BH₃⁷⁺ as an irregular cluster: a lower bound from the local energy of a combination of Slater functions

An electron moves around these fixed nuclei, with positions (x, y, z) in bohr:
  1: charge 5 at (0, 0, 0)
  2: charge 1 at (−0.29, 0, 0.08)
  3: charge 1 at (−0.03, −0.25, 0.06)
  4: charge 1 at (0.2, 0, 0.09)
E is the ground-state energy. In atomic units, without the constant repulsion between the nuclei, H = −∇²/2 + V, where V is the sum over the nuclei of −(charge)/(distance from the nucleus). Write Δ for ∇².
A variational calculation with many Gaussians gives E ≈ −22.625 (computed). The task is to prove a lower bound without a basis set.

Terms that are alike share a coefficient, and are written as sums:
  Σ is over all the nuclei
  Σ_A is over nucleus 1
  Σ_D is over nucleus 4
  Σ_K is over the pair (1, 4), 0.22 apart
  Σ_L is over the pair (1, 3), 0.26 apart
  Σ_M is over the pair (1, 2), 0.30 apart
  Σ_N is over the pair (2, 3), 0.36 apart
  Σ_O is over the pair (3, 4), 0.34 apart
  Σ_U is over the triple (1, 2, 3)
Inside a sum, a, b and d are the electron's distances from the first, second and third nucleus. So |∇a| = 1 and Δa = 2/a, and c = ∇a·∇b is the cosine of the angle between the directions to the two nuclei. Also r² = x² + y² + z².

For a positive function P, which may have cusps but no kink across a surface, the local energy of φ = P is
  W = Hφ/φ = V − ΔP/(2P).
For any state ψ, integration by parts gives ⟨ψ|H − W|ψ⟩ = ∫|∇ψ − ψ∇φ/φ|²/2 ≥ 0, so E ≥ inf W (Barta's inequality). If P is a linear combination of fixed functions, W ≥ a given bound is one linear constraint on the coefficients for each point, so the best bound comes from linear programs, and needs no integrals. Only a few constraints are active. Adding a multiple of f to P changes W at the rate ((V − W)f − Δf/2)/P. The sum of these rates, weighted by the active constraints' Lagrange multipliers, is the rate at which the best bound starts to change, so it gives the coefficient's sign. The exception is an f that outgrows P far away, as a negative coefficient would then make P negative. Limits are for ε → 0⁺. Where W diverges, the constraint is that its leading coefficient is not negative, and the rates are those of that coefficient. The rates use the printed coefficients. Multipliers and optimized values are only computed. The multipliers add up to 1, apart from those where W diverges, and negligible ones are left out. “Proved” means that P > 0 and W ≥ the bound were verified for all configurations by interval arithmetic on boxes, with 1/r as a coordinate far away, and with each pole bounded through its coefficient. Proved bounds are rounded down, and the gaps and their percentages come from the bounds and E as printed.

Far away, W tends to −k²/2 if P falls off as exp(−kr), so the bound can only approach E if k ≤ √(−2E) ≈ 6.73. Start with equal orbitals on all the nuclei, P = Σ(exp(−5.8a)). At a nucleus, W has a pole with coefficient 5.8/P minus the charge. For one nucleus of each kind:
  nucleus 1: P ≈ 1.678, coefficient −1.544
  nucleus 2: P ≈ 1.356, coefficient 3.277
  nucleus 3: P ≈ 1.484, coefficient 2.908
  nucleus 4: P ≈ 1.477, coefficient 2.927
A negative pole leaves W unbounded below, so this gives no bound.

Each new term comes from a scan of simple ones, with exponents and constants sized from the variational calculation. Every candidate in turn is added, with all the coefficients roughly optimized, and is set aside if that fails or makes them very large. One of the rest is picked by how close its bound comes to the computed E, with a penalty for a long formula. The other candidates shown are sampled afterwards, favouring those that gain, but leaving out any that beat it or nearly tie. Pairs of the candidates shown are tried too, though some may be skipped. A pair is kept only if it looks clearly better than those tried that include the term picked and have no tiny coefficient. The search also tries dropping a term that it added earlier. These tries are reported only when they are adopted.

Round 1. About 180 candidates are tried for a term βf, including these:
  f = Σ_M((b² − a²) exp(−10b)), Δf = Σ_M((20a²/b − 60b − 100a² + 40ac + 100b²) exp(−10b)).
  f = Σ_N(ab exp(−5a − 5b)), Δf = Σ_N((2a/b + 2b/a − 10a(2 + c) − 10b(2 + c) + 2c + 50ab(1 + c)) exp(−5a − 5b)).
  f = Σ_M(a exp(−5.8b)), Δf = Σ_M((2/a − 11.6a/b + 33.64a − 11.6c) exp(−5.8b)). It outgrows P far away, so β ≥ 0.
  f = Σ_L(exp(−5.8a)/(0.5 + b)), Δf = Σ_L((−11.6/(a(0.5 + b)) + 33.64/(0.5 + b) − 2/(b(0.5 + b)²) + 11.6c/(0.5 + b)² + 2/(0.5 + b)³) exp(−5.8a)).
  f = Σ_O(a exp(−5.8b)), Δf = Σ_O((2/a − 11.6a/b + 33.64a − 11.6c) exp(−5.8b)). It outgrows P far away, so β ≥ 0.
  f = Σ_U(exp(−2a − 2b − 2d)).
  f = Σ_A(exp(−5.8a)), Δf = Σ_A((33.64 − 11.6/a) exp(−5.8a)).
With all the coefficients optimized again:
  f | best β | bound
  Σ_M((b² − a²) exp(−10b)) | −120 | −167.4
  Σ_N(ab exp(−5a − 5b)) | no bound
  Σ_M(a exp(−5.8b)) | no bound
  Σ_L(exp(−5.8a)/(0.5 + b)) | 6.0 | −27.7
  Σ_O(a exp(−5.8b)) | no bound
  Σ_U(exp(−2a − 2b − 2d)) | −2.6 | −88.0
  Σ_A(exp(−5.8a)) | 8.9 | −27.5
Keep Σ_A(exp(−5.8a)), so that P = Σ(exp(−5.8a)) + β Σ_A(exp(−5.8a)).
With β = 9, E ≥ −27.6 is proved, which leaves a gap of 5.0 to the computed E.
At the optimum, the active constraint is:
  (1) (−0.02, −0.14, 0.06), 0.11 from nucleus 3: multiplier 1

Round 2. About 180 candidates are tried for a term γf, including these:
  f = Σ_K(a exp(−5.8b)), Δf = Σ_K((2/a − 11.6a/b + 33.64a − 11.6c) exp(−5.8b)). It outgrows P far away, so γ ≥ 0.
  f = Σ_O(exp(−5.8a)/(0.2 + b)), Δf = Σ_O((−11.6/(a(0.2 + b)) + 33.64/(0.2 + b) − 2/(b(0.2 + b)²) + 11.6c/(0.2 + b)² + 2/(0.2 + b)³) exp(−5.8a)).
  f = Σ_M((b² − a²) exp(−10b)).
  f = Σ_O((a + b) exp(−2.9a − 2.9b)), Δf = Σ_O((2/a − 5.8(a + b)/a + 2/b − 5.8(a + b)/b − 11.6(1 + c) + 16.82(1 + c)(a + b)) exp(−2.9a − 2.9b)). It outgrows P far away, so γ ≥ 0.
  f = exp(−10√(0.05 + r²)), Δf = (100r²/(0.05 + r²) + 10r²/((0.05 + r²)√(0.05 + r²)) − 30/√(0.05 + r²)) exp(−10√(0.05 + r²)).
  f = Σ_M((b² − a²) exp(−20b)), Δf = Σ_M((40a²/b − 120b − 400a² + 80ac + 400b²) exp(−20b)).
With all the coefficients optimized again:
  f | rate at (1) | best γ | bound
  Σ_K(a exp(−5.8b)) | −0.25 | no gain (meaning under about 1% of what is left to gain)
  Σ_O(exp(−5.8a)/(0.2 + b)) | 5.8 | 0.32 | −26.7
  Σ_M((b² − a²) exp(−10b)) | 0.024 | 3.4 | −27.5
  Σ_O((a + b) exp(−2.9a − 2.9b)) | −0.39 | no gain
  exp(−10√(0.05 + r²)) | 0.16 | 7.4 | −26.4
  Σ_M((b² − a²) exp(−20b)) | −0.00013 | no gain
Keep exp(−10√(0.05 + r²)), so that P = Σ(exp(−5.8a)) + β Σ_A(exp(−5.8a)) + γ exp(−10√(0.05 + r²)).
With γ = 7 and β = 8, E ≥ −26.5 is proved, which leaves a gap of 3.9.
At the optimum, the active constraints are:
  (1) (−0.02, −0.15, 0.06), 0.10 from nucleus 3: multiplier 1
  (2) (ε, 0, 0), on nucleus 1: the coefficient of 1/ε in W, multiplier 2.4

Round 3. So far k = 5.8. Try other values in P = Σ(exp(−ka)) + β Σ_A(exp(−ka)) + γ exp(−10√(0.05 + r²)), optimizing the coefficients for each:
  k = 4.8: −33.4
  k = 5.3: −28.6
  k = 5.8: −26.4
  k = 6.3: −25.6
  k = 6.7: −26.7
Keep k = 6.3, so that P = Σ(exp(−6.3a)) + β Σ_A(exp(−6.3a)) + γ exp(−10√(0.05 + r²)).
With γ = 10 and β = 6, E ≥ −25.8 is proved, which leaves a gap of 3.2.

Round 4. About 180 candidates are tried for a term δf, including these:
  f = Σ_N(exp(−5a − 5b)), Δf = Σ_N((−10/a − 10/b + 50 + 50c) exp(−5a − 5b)).
  f = Σ_O(exp(−3.15a − 6.3b)), Δf = Σ_O((−6.3/a − 12.6/b + 9.9225(5 + 4c)) exp(−3.15a − 6.3b)).
  f = Σ_A(exp(−6.3a)/(0.5 + a)), Δf = Σ_A((−12.6/(a(0.5 + a)) + 39.69/(0.5 + a) − 2/(a(0.5 + a)²) + 12.6/(0.5 + a)² + 2/(0.5 + a)³) exp(−6.3a)).
  f = Σ_L((a − b) exp(−6.3a)), Δf = Σ_L((2/a − 12.6(a − b)/a − 2/b + 12.6(c − 1) + 39.69(a − b)) exp(−6.3a)).
  f = Σ_L((a − b)² exp(−3.15a − 3.15b)), Δf = Σ_L((4(a − b)/a − 6.3(a − b)²/a − 4(a − b)/b − 6.3(a − b)²/b + 4(1 − c) + 19.845(1 + c)(a − b)²) exp(−3.15a − 3.15b)).
  f = Σ_K(ab exp(−10a − 10b)), Δf = Σ_K((2a/b + 2b/a − 20a(2 + c) − 20b(2 + c) + 2c + 200ab(1 + c)) exp(−10a − 10b)).
  f = y² exp(−10√(0.05 + r²)), Δf = (2 + 100r²y²/(0.05 + r²) + 10r²y²/((0.05 + r²)√(0.05 + r²)) − 70y²/√(0.05 + r²)) exp(−10√(0.05 + r²)).
With all the coefficients optimized again:
  f | best δ | bound
  Σ_N(exp(−5a − 5b)) | 0.51 | −25.6
  Σ_O(exp(−3.15a − 6.3b)) | no gain
  Σ_A(exp(−6.3a)/(0.5 + a)) | no gain
  Σ_L((a − b) exp(−6.3a)) | 3.7 | −24.8
  Σ_L((a − b)² exp(−3.15a − 3.15b)) | −12 | −24.6
  Σ_K(ab exp(−10a − 10b)) | −43 | −25.5
  y² exp(−10√(0.05 + r²)) | no gain
Keep Σ_L((a − b)² exp(−3.15a − 3.15b)), so that P = Σ(exp(−6.3a)) + β Σ_A(exp(−6.3a)) + γ exp(−10√(0.05 + r²)) + δ Σ_L((a − b)² exp(−3.15a − 3.15b)).
With δ = −12, γ = 6 and β = 5.9, E ≥ −24.7 is proved, which leaves a gap of 2.1.
At the optimum, the active constraints are:
  (1) (−0.08, 0.04, 0.28), 0.29 from nuclei 1 and 2: multiplier 0.9
  (2) (0.09, 0, 0.06), 0.11 from nuclei 1 and 4: multiplier 0.07
  (3) (−0.06, −0.29, 0.1), 0.064 from nucleus 3: multiplier 0.03

Round 5. About 180 candidates are tried for a term ηf, including these:
  f = x exp(−6.3√(0.2 + r²))/(0.2 + r²), Δf = (−31.5x/((0.2 + r²)√(0.2 + r²)) − 10x/(0.2 + r²)² + 39.69r²x/(0.2 + r²)² + 31.5r²x/((0.2 + r²)²√(0.2 + r²)) + 8r²x/(0.2 + r²)³) exp(−6.3√(0.2 + r²)).
  f = z exp(−6.3√(0.05 + r²))/(0.05 + r²), Δf = (−31.5z/((0.05 + r²)√(0.05 + r²)) − 10z/(0.05 + r²)² + 39.69r²z/(0.05 + r²)² + 31.5r²z/((0.05 + r²)²√(0.05 + r²)) + 8r²z/(0.05 + r²)³) exp(−6.3√(0.05 + r²)).
  f = Σ_K((a − b)² exp(−3.15a − 3.15b)), Δf = Σ_K((4(a − b)/a − 6.3(a − b)²/a − 4(a − b)/b − 6.3(a − b)²/b + 4(1 − c) + 19.845(1 + c)(a − b)²) exp(−3.15a − 3.15b)).
  f = Σ_A(exp(−6.3a)/(0.2 + a)), Δf = Σ_A((−12.6/(a(0.2 + a)) + 39.69/(0.2 + a) − 2/(a(0.2 + a)²) + 12.6/(0.2 + a)² + 2/(0.2 + a)³) exp(−6.3a)).
  f = Σ_A(exp(−6.3a)/(0.5 + a)).
  f = Σ_K((b − a) exp(−6.3b)), Δf = Σ_K((−2/a + 2/b − 12.6(b − a)/b + 12.6(c − 1) + 39.69(b − a)) exp(−6.3b)).
  f = Σ_D(a² exp(−6.3a)), Δf = Σ_D((6 − 37.8a + 39.69a²) exp(−6.3a)). It outgrows P far away, so η ≥ 0.
With all the coefficients optimized again:
  f | rates at (1), (2), (3) | weighted sum | best η | bound
  x exp(−6.3√(0.2 + r²))/(0.2 + r²) | −0.16, 0.087, −0.049 | −0.14 | −1.0 | −24.58
  z exp(−6.3√(0.05 + r²))/(0.05 + r²) | 2.5, 3.5, 0.16 | 2.5 | 0.21 | −24.21
  Σ_K((a − b)² exp(−3.15a − 3.15b)) | −0.035, −0.42, −0.020 | −0.062 | −4.6 | −24.53
  Σ_A(exp(−6.3a)/(0.2 + a)) | −2.0, 0.28, −3.5 | −1.9 | −0.058 | −24.57
  Σ_A(exp(−6.3a)/(0.5 + a)) | −0.63, 0.70, −1.7 | −0.57 | −0.30 | −24.54
  Σ_K((b − a) exp(−6.3b)) | 0.13, 1.3, 0.025 | 0.21 | 1.6 | −24.43
  Σ_D(a² exp(−6.3a)) | 0.071, −0.17, −0.025 | 0.051 | 1.4 | −24.60
Keep z exp(−6.3√(0.05 + r²))/(0.05 + r²), so that P = Σ(exp(−6.3a)) + β Σ_A(exp(−6.3a)) + γ exp(−10√(0.05 + r²)) + δ Σ_L((a − b)² exp(−3.15a − 3.15b)) + ηz exp(−6.3√(0.05 + r²))/(0.05 + r²).
With η = 0.2, δ = −11, γ = 5.2 and β = 6, E ≥ −24.27 is proved, which leaves a gap of 1.6.

So far, P = Σ(exp(−6.3a)) + 6 Σ_A(exp(−6.3a)) + 5.2 exp(−10√(0.05 + r²)) − 11 Σ_L((a − b)² exp(−3.15a − 3.15b)) + 0.2z exp(−6.3√(0.05 + r²))/(0.05 + r²)
gives E ≥ −24.27. The gap is 7.3% of the binding energy, −E.

The search went further. Those steps are left out, as each gained little or was not proved, but they did lead to a better bound. The best one proved is E ≥ −24.05, which leaves a gap of 1.4, and comes from
  P = Σ(exp(−6.3a)) + 5.9 Σ_A(exp(−6.3a)) + 7 exp(−10√(0.05 + r²)) − 9 Σ_L((a − b)² exp(−3.15a − 3.15b)) + 0.26z exp(−6.3√(0.05 + r²))/(0.05 + r²) + 10 Σ_N(ab exp(−5a − 5b)).